Cutting planes from counting electrons and coupling spins: 5 electrons in 7 orbitals of BeGa at 3.65 Å

BeGa, with its nuclei 3.65 Å apart along z. We keep 5 electrons in 7 localized ROHF/def2-SVP orbitals of the doublet, and freeze the other 30. Filled in the mean field: 1 = s(Ga), 2 = s(Be). Half filled: 3 = px(Ga). Empty: 4 = py(Be), 5 = px(Be), 6 = pz(Ga), 7 = pz(Be).

H = Σ h_pq E_pq + ½ Σ (pq|rs)(E_pq E_rs − δ_qr E_ps), where E_pq = a_p†a_q + b_p†b_q, and a and b annihilate up and down electrons. Our bounds are for this finite model, defined by these rounded integrals, with h_pq = h_qp, (pq|rs) = (qp|rs) = (rs|pq) and all others zero. Repulsion integrals under 3 were replaced by their mean field. All energies are in millihartree.
h11 = −1398, h22 = −1086, h33 = −1034, h44 = −930, h55 = −931, h66 = −1070, h77 = −954, h12 = −23, h16 = 66, h17 = 15, h26 = 26, h27 = −88, h35 = 3, h67 = 30
(11|11) = 367, (11|22) = 147, (11|33) = 303, (11|44) = 139, (11|55) = 142, (11|66) = 326, (11|77) = 151, (22|22) = 337, (22|33) = 141, (22|44) = 338, (22|55) = 335, (22|66) = 158, (22|77) = 342, (33|33) = 287, (33|44) = 134, (33|55) = 139, (33|66) = 269, (33|77) = 143, (44|44) = 367, (44|55) = 325, (44|66) = 149, (44|77) = 332, (55|55) = 361, (55|66) = 152, (55|77) = 330, (66|66) = 321, (66|77) = 161, (77|77) = 375
(13|13) = 61, (16|16) = 70, (17|17) = 4, (24|24) = 72, (25|25) = 71, (26|26) = 9, (27|27) = 72, (35|35) = 5, (36|36) = 17, (45|45) = 19, (46|46) = 3, (47|47) = 20, (56|56) = 3, (57|57) = 19, (67|67) = 3
(11|16) = −3, (11|17) = −21, (11|26) = −24, (11|27) = 28, (11|35) = −22, (11|67) = 5, (22|16) = −29, (22|17) = 13, (22|26) = 30, (22|27) = 7, (22|35) = 20, (22|67) = 4, (33|16) = −4, (33|17) = −15, (33|26) = −18, (33|27) = 25, (33|35) = −20, (33|67) = 4, (44|16) = −27, (44|17) = 12, (44|26) = 33, (44|27) = 4, (44|35) = 20, (44|67) = 4, (55|16) = −26, (55|17) = 12, (55|26) = 32, (55|27) = 3, (55|35) = 23, (55|67) = 4, (66|12) = 4, (66|17) = −14, (66|26) = −22, (66|27) = 31, (66|35) = −16, (66|67) = 5, (77|16) = −32, (77|17) = 14, (77|26) = 29, (77|35) = 19, (77|67) = 4
(12|16) = −9, (12|27) = 7, (13|15) = −9, (13|25) = 7, (13|37) = −4, (13|57) = 4, (16|27) = −10, (16|35) = −5, (17|26) = 3, (17|35) = 4, (23|25) = 8, (23|36) = −3, (24|46) = 13, (25|56) = 13, (26|27) = −4, (26|35) = 5, (27|67) = 7

How far can a lower bound on the energy E of the lowest doublet be raised by linear inequalities that can be derived by hand, with no new matrix conditions? The variational 2-RDM (two-electron reduced density matrix) lower bound, or bootstrap, is a semidefinite program. Its unknowns are the one- and two-body moments (expectation values), and it minimizes ⟨H⟩ under conditions that the true state meets. The moments that it finds, the minimizer, need not be those of any state. They can be taken real, and averaged over spin rotations and the changes of orbitals' signs that leave H unchanged. For an open shell, averaging over rotations makes the program smaller but the bound weaker. We start with the sum rules ⟨N⟩ = 5, ⟨E_pq N⟩ = 5⟨E_pq⟩ and ⟨S²⟩ = ¾, and with ⟨O†O⟩ ≥ 0 for every O that removes two electrons (the P condition), adds two (Q) or moves one (G). At each step we try several further conditions, and keep the cheapest that gains at least nine tenths as much as the best.

For orbital 1, say, α1 = a1†a1, β1 = b1†b1, α1′ = 1 − α1, n1 = E11, m1 = 2 − n1, q1 = n1 − 1, S1 is its spin, and z1, s1 and d1 project on zero, single and double occupation. A configuration lists the number of electrons in each orbital. The upper bound comes from a truncated configuration-interaction (CI) trial state, here CI with at most one singly occupied orbital, at −3931.609. Its main configurations, with their weights rounded down, are 2210000 89.2%, 2012000 3.3%, 2010200 3.1%, 2010002 2.9%, 0210020 1.1%, 2020100 0.08%. We build several such states with the help of full CI, which is affordable here, and pick one with a small error. Full CI also guides the search, by showing how much is left to gain. Numbers are computed in floating point unless they are called proved. Proved bounds are rounded outwards. Unproved energies and gains can be off by 1 in their last digit, as we round them so that they add up. Working uses the printed numbers, an expectation value given without working uses the unrounded moments, and a 0 may be a small number rounded.

Step 1. P, Q and G give −3942.461, which leaves a gap of 10.852. We show a few of the moments, rounded, in units of 10⁻⁴. We mostly pick ones that differ a lot from the trial state's, or that a test below depends on.
moment | meaning | trial state | minimizer
q3 | excess electrons in px(Ga) | 9 | −2415
s3 | px(Ga) singly occupied | 9989 | 7541
z1 | s(Ga) empty | 127 | 248
q3n6 | excess electrons in px(Ga) times electrons in pz(Ga) | 0 | −1714
S1·S3 | spin correlation of s(Ga) and px(Ga) | 0 | 69
E76 | an electron from pz(Ga) to pz(Be) | 0 | −1021
E74² | a pair from py(Be) to pz(Be) | 633 | 710
Against the trial state, the minimizer changes the terms of H that move no electrons by +23.98. Among the others, it saves most on moving an electron from pz(Ga) to pz(Be) (−10.40), then a pair from s(Ga) to px(Ga) (−5.10), then an electron from s(Be) to pz(Ga) (−5.05).

To find the numbered tests, we scan thousands of simple inequalities at the minimizer, and pick a few that it breaks, favouring short ones with a large estimated gain.

(1) The spin of px(Ga) can couple to s(Ga) only while that holds one electron, and S1·S3 is −¾ in a singlet and ¼ in a triplet. So S1·S3 ≤ ¼ s1.
⟨¼ s1 − S1·S3⟩ = ¼(10) − 69 = −66.5, which is impossible. The trial state gives 0.

(2) X = m1 − q3 − n6, or 3 less the electrons in s(Ga), px(Ga) and pz(Ga), takes integer values, so X² ≥ X.
⟨X⟩ = ⟨m1 − q3 − n6⟩ = 506 − (−2415) − 2110 = 811
⟨X²⟩ = ⟨1 + m1 + n6 + 2 z1 − s3 + 2 d6 − 2 m1q3 − 2 m1n6 + 2 q3n6⟩ = 10000 + 506 + 2110 + 2(248) − 7541 + 2(194) − 2(157) − 2(839) + 2(−1714) = 539
⟨½X(X − 1)⟩ = ½(539) − ½(811) = −136, which is impossible. The trial state gives 10.9.

(3) An orbital that is empty or doubly occupied acts as a spin ½ (Anderson's pseudospin), which adding a pair flips. W = ¼[(n4 − 1)(n7 − 1) + (E47² + E74²)] is a product of the pseudospins of py(Be) and pz(Be). It is ¼ or −¾ if neither is singly occupied, and otherwise 0. So W ≤ ¼(1 − s7).
⟨¼(1 − s7) − W⟩ = ⟨¼ n4 + ½ d7 − ¼ n4n7 − ½ E74²⟩ = ¼(736) + ½(370) − ¼(138) − ½(710) = −20.5, which is impossible. The trial state gives 0.5.

A condition's cost is its number of Lagrange multipliers: one for an equation or inequality, and r(r + 1)/2 for each spin block with r rows, which makes 3724 for P, Q and G. Its gain is the rise in the bound when we add it and solve again.
condition | cost | gain
(1) alone | 1 | 0.299
(2) alone | 1 | 0.668
(3) alone | 1 | 0.031
(2) for every choice of orbitals | 35 | 0.668
(1) for every choice of orbitals | 42 | 0.436
(3) for every choice of orbitals | 42 | 0.034
We keep (2) alone, and the gap falls to 10.184.

Step 2.
moment | meaning | trial state | minimizer
q3 | excess electrons in px(Ga) | 9 | −2067
s3 | px(Ga) singly occupied | 9989 | 7892
z1 | s(Ga) empty | 127 | 243
q3n6 | excess electrons in px(Ga) times electrons in pz(Ga) | 0 | −1500
E76 | an electron from pz(Ga) to pz(Be) | 0 | −966

(4) W = S1·S7 − S1·S3 vanishes unless s(Ga) has an unpaired electron. If only orbital 7 has one too, W ≥ −¾, and if only 3 has, W ≥ −¼. If both have, W is 0 in the quartet and ±½√3 in the doublets. So, rounding down, W ≥ −⅞ s1.
⟨⅞ s1 + S1·S7 − S1·S3⟩ = ⅞(10) + (−15) − 73 ≈ −79, which is impossible. The trial state gives 0.

(5) X = β3 + α6 − α1′ takes integer values, so X(X − 1) ≥ 0.
⟨½X(X − 1)⟩ = ⟨α1′ − α1′β3 − α1′α6 + β3α6⟩ = 247 − 178 − 223 + 109 = −45, which is impossible. The trial state gives 0.4.

(6) Let T = S1 + S2 + S6, the spin of s(Ga), s(Be) and pz(Ga), and X = s6 − s1 − s2. If just 6 is singly occupied, X = 1 and a spin is left over, so T² ≥ ¾. Otherwise X ≤ 0. So T² ≥ ¾X.
⟨T² − ¾X⟩ = ⟨(3/2) s1 + (3/2) s2 + 2 S1·S2 + 2 S1·S6 + 2 S2·S6⟩ = (3/2)(10) + (3/2)(77) + 2(−3) + 2(−4) + 2(−148) = −179.5, which is impossible. The trial state gives 0.

condition | cost | gain
(4) alone | 1 | 0.367
(5) alone | 1 | 0.157
(6) alone | 1 | 0.091
(1) alone | 1 | 0.356
(4), (5) and (6) | 3 | 0.495
(1) for every choice of orbitals | 42 | 0.467
(5) for every choice of orbitals | 105 | 0.259
(6) for every choice of orbitals | 105 | 0.091
(4) for every choice of orbitals | 210 | 0.498
We keep (4), (5) and (6), and the gap falls to 9.689.

Step 3.
moment | meaning | trial state | minimizer
q3 | excess electrons in px(Ga) | 9 | −2087
s3 | px(Ga) singly occupied | 9989 | 7875
n5n6 | electrons in px(Be) times electrons in pz(Ga) | 16 | 696
S4·S5 | spin correlation of py(Be) and px(Be) | 0 | 8
E76 | an electron from pz(Ga) to pz(Be) | 0 | −987

(7) The spin of px(Be) can couple to py(Be) only while that holds one electron. So S4·S5 ≤ ¼ s4.
⟨¼ s4 − S4·S5⟩ = ¼(6) − 8 = −6.5, which is impossible. The trial state gives 0.

(8) X = α3 + β3 − α1′ takes integer values, so X(X − 1) ≥ 0.
⟨½X(X − 1)⟩ = ⟨α1′ − α1′α3 − α1′β3 + α3β3⟩ = 232 − 156 − 161 + 19 = −66, which is impossible. The trial state gives 8.8.

(9) W = ¼[(n5 − 1)(n6 − 1) + (E56² + E65²)] is a product of the pseudospins of px(Be) and pz(Ga). It is ¼ or −¾ if neither is singly occupied, and otherwise 0. So W ≤ ¼(1 − s6).
⟨¼(1 − s6) − W⟩ = ⟨¼ n5 + ½ d6 − ¼ n5n6 − ½ E65²⟩ = ¼(795) + ½(202) − ¼(696) − ½(309) = −28.75, which is impossible. The trial state gives 206. Mixing in 28.75/234.75 ≈ 12% of the trial state would repair it, so alone it can close at most that much of the gap.

condition | cost | gain
(7) alone | 1 | 0.019
(8) alone | 1 | 0.125
(9) alone | 1 | 0.021
(1) alone | 1 | 0.004
(7), (8) and (9) | 3 | 0.158
(7) for every choice of orbitals | 42 | 0.120
(8) for every choice of orbitals | 42 | 0.125
(9) for every choice of orbitals | 42 | 0.053
(1) for every choice of orbitals | 42 | 0.120
The last addition has cut the gain of (1) from 0.356 to 0.004. We keep (7), (8) and (9), and the gap falls to 9.531.

Step 4.
moment | meaning | trial state | minimizer
q3 | excess electrons in px(Ga) | 9 | −1767
s3 | px(Ga) singly occupied | 9989 | 8179
m1n7 | holes in s(Ga) times electrons in pz(Be) | 15 | 466
S2·S3 | spin correlation of s(Be) and px(Ga) | 0 | 140
E76 | an electron from pz(Ga) to pz(Be) | 0 | −860
Against the trial state, the minimizer changes the terms of H that move no electrons by +20.75. Among the others, it saves most on moving an electron from pz(Ga) to pz(Be) (−8.70), then an electron from s(Be) to pz(Ga) (−4.06), then a pair from s(Ga) to px(Ga) (−3.66).

(10) X = α6 + α7 − α1′ takes integer values, so X(X − 1) ≥ 0.
⟨½X(X − 1)⟩ = ⟨α1′ − α1′α6 − α1′α7 + α6α7⟩ = 224 − 204 − 118 + 43 = −55, which is impossible. The trial state gives 1.1.

(11) W = S2·S6 − S2·S3 vanishes unless s(Be) has an unpaired electron. If only orbital 6 has one too, W ≥ −¾, and if only 3 has, W ≥ −¼. If both have, W is 0 in the quartet and ±½√3 in the doublets. So, rounding down, W ≥ −⅞ s2.
⟨⅞ s2 + S2·S6 − S2·S3⟩ = ⅞(51) + (−48) − 140 ≈ −143, which is impossible. The trial state gives 0.

A triangle inequality says that the probabilities of an occupation pattern on three spin orbitals and of its opposite have a nonnegative sum.
condition | cost | gain
(10) alone | 1 | 0.109
(11) alone | 1 | 0.056
(1) alone | 1 | 0.005
(10) for every choice of orbitals | 35 | 0.109
(1) for every choice of orbitals | 42 | 0.135
(11) for every choice of orbitals | 210 | 0.081
all triangle inequalities | 728 | 0.152
We keep all triangle inequalities, and the gap falls to 9.379.

In one more step we solve with 3 conditions, but the one that we would keep narrows the gap by under 1%. We stop without it.

Erdahl's T1 condition is ⟨O†O + OO†⟩ ≥ 0 for any sum O of products of three annihilators. The three-body terms cancel. T2 is like T1, but for products of a creator followed by two annihilators. T2′ extends T2 by letting each of its two squares add its own single annihilators, on any of the same orbitals, to O.
These four additions cost 735, and close 14% of the gap. Leaving out each addition in turn would lose 0.353, 0.042, 0.036 and 0.152. For comparison, P, Q and G would leave 5.976 with all of T1 at a cost of 6958, or 2.800 with all of T2′ at a cost of 74781. On top of all of T2′, our inequalities would still gain 0.097, so it doesn't imply them all.

For the member of the multiplet with Sz = S, which S₊ annihilates, instead of the average over rotations, P, Q and G alone would cost 10675 and leave an energy gap of 6.111.

For the conditions that we kept, the Lagrange multipliers write H as a constant plus terms with nonnegative expectation values (a sum-of-squares certificate, too long to print). Rounding them and the trial state, checking in exact arithmetic and rounding the result outwards proves −3940.989 ≤ E ≤ −3931.609.
Evaluating the certificate in the trial state shows where the remaining gap is, rounded so as to add up: 2.324 in P, 0.608 in Q, 6.035 in G, 0.096 in (2), 0.001 in (4), (5) and (6), 0.290 in (7), (8) and (9) and 0.025 in all triangle inequalities. Full CI gives −3933.905, so 2.296 of the gap is the trial state's own error.